A particle in a polyiamond of eight triangles

▲A ·· ▲B
▼C ▲D ▼E
▲F ▼G ▲H

These equilateral triangles of side 1 are joined along their common edges. Bound the lowest eigenvalue λ₁ of the continuum −∇² with hard walls. Which corners limit the accuracy?

Bounds are rounded outwards (lower ones down, upper ones up), and the tabulated levels μ are rounded down. Gaps come from the printed bounds.

The area is 2√3, so Faber–Krahn gives λ₁ ≥ 5.244. Along the three lattice directions, chord lengths ℓ are at most (3, 3, 2) in D and G; (3, 2, 1) in C, E, F and H; (3, 1, 1) in A and B. Each chord costs at least π²/ℓ², |∇ψ|² is 2/3 of the three squared derivatives' sum, and no triangle has a smaller Σ1/ℓ² than the first, so λ₁ ≥ (2π²/3)(1/9 + 1/9 + 1/4) ≥ 3.107.

Crouzeix–Raviart functions are linear on each triangle and match only at edge midpoints. Their lowest level μ obeys μu = 16u − 4s, where s sums u over the other edges of an edge's two triangles. By Collatz–Wielandt, the largest s/u for any positive u on the 7 inner edges bounds μ from below:

edge | u | s | s/u ≤
AC | 5 | 13 | 2.600
BE | 5 | 13 | 2.600
CD | 13 | 5 + 13 + 17 = 35 | 2.693
DE | 13 | 5 + 13 + 17 = 35 | 2.693
DG | 17 | 13 + 13 + 10 + 10 = 46 | 2.706
FG | 10 | 17 + 10 = 27 | 2.700
GH | 10 | 17 + 10 = 27 | 2.700

So μ ≥ 16 − 4×46/17 = 88/17, from DG. Liu's bound 1/λ₁ ≤ 1/μ + (0.1893h)² allows for what such functions miss on triangles of side h. With h = 1 it gives λ₁ ≥ 4.366. From above, take a continuous piecewise linear ψ with these values on the lattice with h = 1/2, where dots lie on the wall:

     ·       ·
   ·   ·   ·   ·
 ·   5   ·   5   ·
   ·  13  13   ·
     ·  17   ·
   ·  10  10   ·
 ·   ·   ·   ·   ·

With Σψ² = 877 and Σψψ′ = 1181 over neighbouring pairs, λ₁ ≤ 32(2631 − 1181)/(2631 + 1181) ≤ 12.18. On finer meshes, the same two methods give:

h | edges | μ | lower | upper | gap/upper | time
1/2 | 38 | 7.61 | 7.12 | 12.18 | 42% | 8 ms
1/4 | 172 | 8.5679 | 8.406 | 9.959 | 16% | 20 ms
1/8 | 728 | 8.9177 | 8.873 | 9.391 | 5.5% | 30 ms
1/16 | 2992 | 9.0456 | 9.034 | 9.217 | 2.0% | 0.2 s (also bounding λ₂ to λ₅)

The finest mesh also proves λ₂ ≥ ρ = 15.2. For a normalized trial state u of energy Λ < ρ and a field σ with div σ = −Λu, let η² = ∫|σ − ∇u|². Lehmann–Goerisch gives 1/λ₁ ≤ 1/Λ + ρη²/(Λ²(ρ − Λ)).

degree | triangles | η² | lower | upper Λ | gap/upper | time
2 | 32 | 0.30 | 8.62 | 9.344 | 7.7% | 10 ms
4 | 32 | 0.067 | 9.00 | 9.17 | 1.9% | 20 ms
2 | 92, graded | 0.068 | 9.01 | 9.188 | 1.9% | 20 ms
4 | 152, graded | 0.00035 | 9.12335 | 9.12423 | 0.0096% | 40 ms

At a corner of angle θ, ψ grows as r to the power 180°/θ. With degree 4 and no grading, the small triangles that touch singular corners hold these shares of η²:

corner shared by | angle | exponent | share
ABCDE | 300° | 3/5 | 66.3%
DEGH | 240° | 3/4 | 16.7%
CDFG | 240° | 3/4 | 16.7%
the other two together | – | – | 0.1%

The rest of the mesh holds 0.2%.